Inner projections for two electrons on a sphere around a magnetic monopole

Two electrons on a sphere that is pierced evenly by three flux quanta have H = ½(π₁² + π₂²) + V, with V = 3/r along the chord r, for unit radius. For a radius of 3 bohr the energy is E/9 hartree. The π are kinetic momenta, every Landau level is kept, and there is no Zeeman term. E is the lowest level with total angular momentum 0, whose states are spatially antisymmetric.

Bounds are rounded outwards (lower ones down, upper ones up). Gaps come from the printed numbers.

Write the state as f(r) times the free state in the lowest Landau level. On f, H = 3/2 + K + V, and means ⟨…⟩ have the weight r⁷ on [0, 2]. Here Krᵏ = ¼k(k + 8) rᵏ − k(k + 6) rᵏ⁻², so Kr = −7/r + (9/4)r and Kr² = −16 + 5r². Its levels are 0, 5, 12, … ⟨Krᵏ⟩ = 0 and ⟨r⟩ = 16/9 give ⟨r⁻¹⟩ = 4/7, ⟨r²⟩ = 16/5, ⟨r³⟩ = 64/11, ⟨r⁴⟩ = 32/3 and ⟨r⁵⟩ = 256/13.

Schwarz's inequality gives V ≥ |g⟩⟨g|/⟨g²/V⟩ for any g. Choosing g = (K − ε)f makes this weaker repulsion solvable: it lifts as many of K's levels above ε as the quadratic form G = ⟨fg⟩ + ⟨g²/V⟩ has negative directions. Try f = 1 + (3/7)r, with Kf = −3/r + (27/28)r and 1/V = r/3:
⟨f²⟩ = ⟨1 + (6/7)r + (9/49)r²⟩ = 1 + 32/21 + 144/245 = 2287/735
⟨f Kf⟩ = ⟨−3/r − 9/7 + (27/28)r + (81/196)r²⟩ = −12/7 − 9/7 + 12/7 + 324/245 = 9/245
⟨rf²⟩ = ⟨r + (6/7)r² + (9/49)r³⟩ = 16/9 + 96/35 + 576/539 = 135568/24255
⟨rf Kf⟩ = ⟨−3 − (9/7)r + (27/28)r² + (81/196)r³⟩ = −3 − 16/7 + 108/35 + 1296/539 = 551/2695
⟨r(Kf)²⟩ = ⟨9/r − (81/14)r + (729/784)r³⟩ = 36/7 − 72/7 + 2916/539 = 144/539.
So G ≈ 0.12579 − 3.2479ε + 1.8631ε², negative from 0.040 to 1.704. Hence E − 3/2 ≥ 1.703. This f has the exact cusp, so (K + V)f = 9/7 + (27/28)r, with mean 1.70398 and variance 0.000697. Temple's bound with the free level 5 is 1.703.

At ε = 1.703, one level must be lifted:
f = 1 + 0.41r − 0.012r²
g = −2.87/r − 1.511 + 0.22427r − 0.039564r²
⟨fg⟩ ≈ ⟨−2.87/r − 2.6877 − 0.3608r + 0.0705187r² − 0.0189125r³ + 0.000474768r⁴⟩ ≈ −4.84843
⟨g²/V⟩ ≈ ⟨2.74563/r + 2.89105 + 0.331937r − 0.150216r² + 0.0566198r³ − 0.00591535r⁴ + 0.00052177r⁵⟩ ≈ 4.84600.
G ≈ −0.00243 < 0, so E − 3/2 ≥ 1.703. Bazley's projection on 1, 2, 4, 8 and 16 of K's eigenfunctions gives 1.687, 1.7027, 1.703809, 1.70384911 and 1.703849999.

Building f from the first n of 1, r, r², …, with Rayleigh–Ritz in the same, encloses E − 3/2. Gaps are relative to V's shift of this level, about 1.70.
n | lower | upper | gap | time
2 | 1.703838 | 1.703853 | 0.00088% | 9 ms
3 | 1.703849941 | 1.703850023 | 4.8×10⁻⁶% | 10 ms
So, with Bazley's lower bound, 3.203849999 ≤ E ≤ 3.203850023.